Two-electron density-matrix bounds for quartet MgAs, (7e, 8o)

The bond length is set to 2.66 Å. H is the Coulomb Hamiltonian of 7 electrons in the 8 natural orbitals of a ⁴A₂ CASSCF/cc-pVDZ solution, with 19 inner orbitals (10 a₁, 1 a₂, 4 b₁, 4 b₂) kept full. This finite model is defined by its integrals in double precision, and its lower bounds say nothing about the continuum.

Orbitals (C2v labels; main atomic weights; outer means beyond the valence shells):
1 (a₁): σ on As; As 4s 83%, Mg 3s 10%
2 (a₁): σ; As 4p 62%, Mg 3s 23%
3 (a₁): σ*; Mg 3s 59%, As 4p 21%
4 (b₁), 5 (b₂): As 4pπ
6 (a₁): partly outer σ
7 (b₁), 8 (b₂): outer As dπ

The determinant Φ with occupations |22111000⟩ and unpaired spins up lies at −2433.7741 hartree. E is H's lowest quartet eigenvalue, in millihartree (mEh) from there, and −E will be called the correlation energy. How closely does each positivity condition bound E, and what does it forbid?

Energy bounds are rounded outwards (lower ones down, upper ones up). The gaps and percentages that follow come from the printed numbers, and are rounded down where marked ≥.

⟨H⟩ is linear in the one- and two-electron density matrices (the moments), so its minimum under conditions that every state obeys is a lower bound, here certified in interval arithmetic. The minimizing moments are called the optimum. With annihilators a, occupations n = a†a and their total N, ⟨B†B⟩ ≥ 0 for any linear combination B of monomials aa (D), a†a† (Q) or a†a (G). For aaa (T1) or a†aa (T2), the three-electron terms cancel in ⟨B†B + BB†⟩ ≥ 0. With S_z = S = 3/2, the sum rules are ⟨X(N↑ − 5)⟩ = ⟨X(N↓ − 2)⟩ = ⟨XS₊⟩ = 0 for X = 1 or a†a. They fix 10 ↑↑, 10 ↑↓ and 1 ↓↓ electron pairs, and 3, 18 and 15 hole pairs. The 876 distinct moments fill blocks of these sizes.
operators | A₁ | A₂ | B₁ | B₂
D, Q, ΔS_z = 0 | 24 | 8 | 16 | 16
D, Q, ΔS_z = ±1 | 8 | 4 | 8 | 8
G, ΔS_z = 0 | 48 | 16 | 32 | 32
G, ΔS_z = ±1 | 24 | 8 | 16 | 16
T1, ΔS_z = ±1/2 | 64 | 48 | 56 | 56
T1, ΔS_z = ±3/2 | 12 | 16 | 14 | 14
T2, ΔS_z = ±1/2 | 224 | 144 | 184 | 184
T2, ΔS_z = ±3/2 | 64 | 48 | 56 | 56

H couples Φ by V = 33 mEh to a function with occupations |21111100⟩ that lies Δ = 416 above it, so those two alone reach about Δ/2 − √(V² + Δ²/4) = −2.6. Full CI (352 ⁴A₂ functions) gives a state Ψ with the leading weights |22111000⟩ 0.961, |21111100⟩ 0.0048, |12111100⟩ 0.0046, |20111200⟩ 0.0046, |11121010⟩ 0.0035, |11112001⟩ 0.0035 and occupations 1.983, 1.959, 1.001, 1.000, 1.000, 0.028, 0.014, 0.014. Ψ proves E ≤ −39.9432 and is numerically exact, so a lower bound's gap to that is its own slack. Among cheaper upper bounds, CISD (83 functions) gives −39.14, CISDT (220 functions) gives −39.72 and CISDTQ (330 functions) gives −39.9427, with excitations counted by orbital occupations.

In the ladder, Pauli caps each spin orbital at one electron. An eigenvalue is the least value of a condition's mean square over B with coefficients of norm 1, and the last column has those below −10⁻⁵ of the next two conditions, at each optimum.
conditions | E ≥ | gap | gap over −E | seconds | eigenvalues
D | −1908 | 1868.0568 | 4677% | 0.4 | Q −2.4, G −9.6
D+Pauli | −1029 | 989.0568 | 2476% | 0.4 | Q −1.0, G −3.8
DQ | −154.6 | 114.6568 | 287% | 0.6 | G −0.38, T1 −0.14
DG | −47.99 | 8.0468 | 20% | 0.8 | Q −0.0091, T1 −0.012
DQG | −44.72 | 4.7768 | 12% | 0.9 | T1 −0.0048, T2 −0.0088
DQG+T1 | −41.830 | 1.8868 | 4.7% | 1.5 | T2 −0.0030
DQG+T2 | −40.0056 | 0.0624 | 0.16% | 10 | T1 −0.00001
DQG+T1+T2 | −40.0051 | 0.0619 | 0.15% | 11 | –

D alone lets orbital 2 [σ] hold 3.31 electrons, and Pauli closes 47% of the D gap.

The D+Pauli optimum violates Q, for example on orbitals 2 [σ] and 3 [σ*]. For B = a†₂↑a†₃↑, B†B = (1−n₂↑)(1−n₃↑) = 1 − n₂↑ − n₃↑ + n₂↑n₃↑ has the rounded mean 0.000 in Ψ, but −0.999 in that optimum. In all, Q closes 88% of the D+Pauli gap. Imposing this inequality alone gives E ≥ −1013, or 1.8% of the gain from Q. All of Q on these 2 orbitals gives E ≥ −1006, or 2.6% of that gain.

The DQ optimum violates G, for example on orbitals 1 [σ on As] and 2 [σ]. For B = a†₂↑a₁↓, B†B = n₁↓(1−n₂↑) = n₁↓ − n₁↓n₂↑ has the mean 0.014 in Ψ, but −0.046 in that optimum. In all, G closes 96% of the DQ gap. Imposing this inequality alone gives E ≥ −153.0, or 1.5% of the gain from G. All of G on these 2 orbitals gives E ≥ −151.2, or 3.1% of that gain.

The DG optimum violates Q, for example on orbitals 4, 5 [As 4pπ]. For B = a†₄↑a†₅↑, B†B = (1−n₄↑)(1−n₅↑) = 1 − n₄↑ − n₅↑ + n₄↑n₅↑ has the mean 0.0008 in Ψ, but −0.0017 in that optimum. In all, Q closes 41% of the DG gap. Imposing this inequality alone gives E ≥ −47.94, or 1.5% of the gain from Q. All of Q on these 2 orbitals gives E ≥ −47.94, or 1.5% of that gain.

The DQG optimum violates T1, for example on orbitals 1 [σ on As], 6 [partly outer σ] and 7, 8 [outer As dπ]. Take B₁ = a₈↑a₇↑a₆↓ and B₂ = a₈↑a₇↑a₁↓ (braces are anticommutators).
rounded mean of | Ψ | DQG
{B₁†, B₁} = n₆↓n₇↑n₈↑ + (1−n₆↓)(1−n₇↑)(1−n₈↑) = 1 − n₆↓ − n₇↑ − n₈↑ + n₆↓n₇↑ + n₆↓n₈↑ + n₇↑n₈↑ | 0.9707 | 0.9702
{B₂†, B₂} = n₁↓n₇↑n₈↑ + (1−n₁↓)(1−n₇↑)(1−n₈↑) | 0.0063 | 0.0004
{B₁†, B₂} = [n₇↑n₈↑ − (1−n₇↑)(1−n₈↑)]a†₆↓a₁↓ = −(1 − n₇↑ − n₈↑)a†₆↓a₁↓ | −0.0359 | −0.0444
In the last column the cross term's size exceeds the Cauchy–Schwarz limit √(0.9702×0.0004) = 0.0197. For B = B₁ + 14B₂, ⟨B†B + BB†⟩ = 0.9702 + 196×0.0004 − 28×0.0444 = −0.1946, against 1.2003 in Ψ. In all, T1 closes 61% of the DQG gap. Imposing this 2×2 block alone gives E ≥ −44.70, or 0.7% of the gain from T1. All of T1 on these 4 orbitals gives E ≥ −44.70, or 0.7% of that gain.

The DQG optimum violates T2, for example on orbitals 1 [σ on As], 4, 5 [As 4pπ], 6 [partly outer σ] and 7, 8 [outer As dπ]. Take B₁ = a†₇↑a₅↑a₁↓, B₂ = a†₄↑a₈↑a₆↓ and B₃ = a†₄↑a₈↑a₁↓, with {B₁†, B₂} = 0.
rounded mean of | Ψ | DQG
{B₁†, B₁} = n₁↓n₅↑(1−n₇↑) + (1−n₁↓)(1−n₅↑)n₇↑ = n₇↑ + n₁↓n₅↑ − n₁↓n₇↑ − n₅↑n₇↑ | 0.9760 | 0.9793
{B₂†, B₂} = (1−n₄↑)n₆↓n₈↑ + n₄↑(1−n₆↓)(1−n₈↑) | 0.9762 | 0.9733
{B₃†, B₃} = n₁↓(1−n₄↑)n₈↑ + (1−n₁↓)n₄↑(1−n₈↑) | 0.0087 | 0.0031
{B₁†, B₃} = −[n₁↓ + (1−n₁↓)]a†₄↑a†₅↑a₈↑a₇↑ = −a†₄↑a†₅↑a₈↑a₇↑ | 0.0271 | 0.0376
{B₂†, B₃} = [(1−n₄↑)n₈↑ − n₄↑(1−n₈↑)]a†₆↓a₁↓ = −(n₄↑ − n₈↑)a†₆↓a₁↓ | −0.0360 | −0.0451
For B = B₁ − B₂ − 20B₃, the last column gives ⟨B†B + BB†⟩ = 0.9793 + 0.9733 + 400×0.0031 − 40×0.0376 − 40×0.0451 = −0.1154, against 2.9082 in Ψ. In all, T2 closes 99% of the DQG gap. Imposing this 3×3 block alone gains next to nothing. All of T2 on these 6 orbitals gives E ≥ −44.19, or 11% of the gain from T2.

The DQG+T1 optimum violates T2, for example on orbitals 1 [σ on As], 2 [σ], 4, 5 [As 4pπ] and 7, 8 [outer As dπ]. Take B₁ = a†₂↑a₇↑a₁↓, B₂ = a†₅↑a₅↓a₄↑, B₃ = a†₈↑a₇↑a₅↓ and B₄ = a†₇↓a₈↓a₅↓, with {B₁†, B₂} = {B₁†, B₄} = 0.
rounded mean of | Ψ | DQG+T1
{B₁†, B₁} = n₁↓(1−n₂↑)n₇↑ + (1−n₁↓)n₂↑(1−n₇↑) = n₂↑ − n₁↓n₂↑ + n₁↓n₇↑ − n₂↑n₇↑ | 0.01033 | 0.00826
{B₂†, B₂} = n₄↑(1−n₅↑)n₅↓ + (1−n₄↑)n₅↑(1−n₅↓) | 0.00590 | 0.00618
{B₃†, B₃} = n₅↓n₇↑(1−n₈↑) + (1−n₅↓)(1−n₇↑)n₈↑ | 0.00636 | 0.00519
{B₄†, B₄} = n₅↓(1−n₇↓)n₈↓ + (1−n₅↓)n₇↓(1−n₈↓) | 0.00383 | 0.00404
{B₁†, B₃} = [n₇↑ + (1−n₇↑)]a†₁↓a†₈↑a₅↓a₂↑ = a†₁↓a†₈↑a₅↓a₂↑ | 0.00226 | 0.00247
{B₂†, B₃} = −[n₅↓ + (1−n₅↓)]a†₄↑a†₈↑a₇↑a₅↑ = −a†₄↑a†₈↑a₇↑a₅↑ | 0.00388 | 0.00437
{B₂†, B₄} = −[n₅↓ + (1−n₅↓)]a†₄↑a†₇↓a₈↓a₅↑ = −a†₄↑a†₇↓a₈↓a₅↑ | 0.00000 | 0.00005
{B₃†, B₄} = [n₅↓ + (1−n₅↓)]a†₇↑a†₇↓a₈↓a₈↑ = a†₇↑a†₇↓a₈↓a₈↑ | 0.00248 | 0.00298
For B = B₁ + 2B₂ − 3B₃ + 2B₄, the last column gives ⟨B†B + BB†⟩ = 0.00826 + 4×0.00618 + 9×0.00519 + 4×0.00404 − 6×0.00247 − 12×0.00437 + 8×0.00005 − 12×0.00298 = −0.00677, against 0.01661 in Ψ. In all, T2 closes 97% of the DQG+T1 gap. Imposing this 4×4 block alone gives E ≥ −41.823, or 0.4% of the gain from T2. All of T2 on these 6 orbitals gives E ≥ −41.697, or 7.3% of that gain.

The optima's moments, here and above, are uncertified. In this selection, n with no arrow counts both spins, and S is an orbital's spin.
rounded mean of | Ψ | DQG+T1+T2 | DQG+T1 | DQG | DQ
n₁ | 1.983 | 1.983 | 1.981 | 1.978 | 1.897
n₂ | 1.959 | 1.959 | 1.951 | 1.950 | 1.663
n₃ | 1.001 | 1.001 | 1.001 | 1.002 | 1.009
n₄, n₅ | 1.000 | 1.000 | 1.002 | 1.001 | 1.068
n₆ | 0.028 | 0.029 | 0.032 | 0.034 | 0.112
n₇, n₈ | 0.014 | 0.014 | 0.015 | 0.016 | 0.091
a†₆↑a†₆↓a₂↓a₂↑ | −0.067 | −0.067 | −0.071 | −0.071 | −0.190
a†₇↑a†₇↓a₂↓a₂↑ | −0.043 | −0.043 | −0.044 | −0.045 | −0.125
a†₆↑a†₆↓a₁↓a₁↑ | −0.021 | −0.021 | −0.024 | −0.031 | −0.039
S₄·S₅ | 0.246 | 0.245 | 0.244 | 0.243 | 0.207
S₃·S₄ | 0.244 | 0.244 | 0.243 | 0.242 | 0.161

So −40.0051 ≤ E ≤ −39.9432. CISD provably holds at least 39.14/44.72 ≥ 87.5% of the correlation energy by DQG, and 39.14/40.0051 ≥ 97.8% by DQG+T1+T2.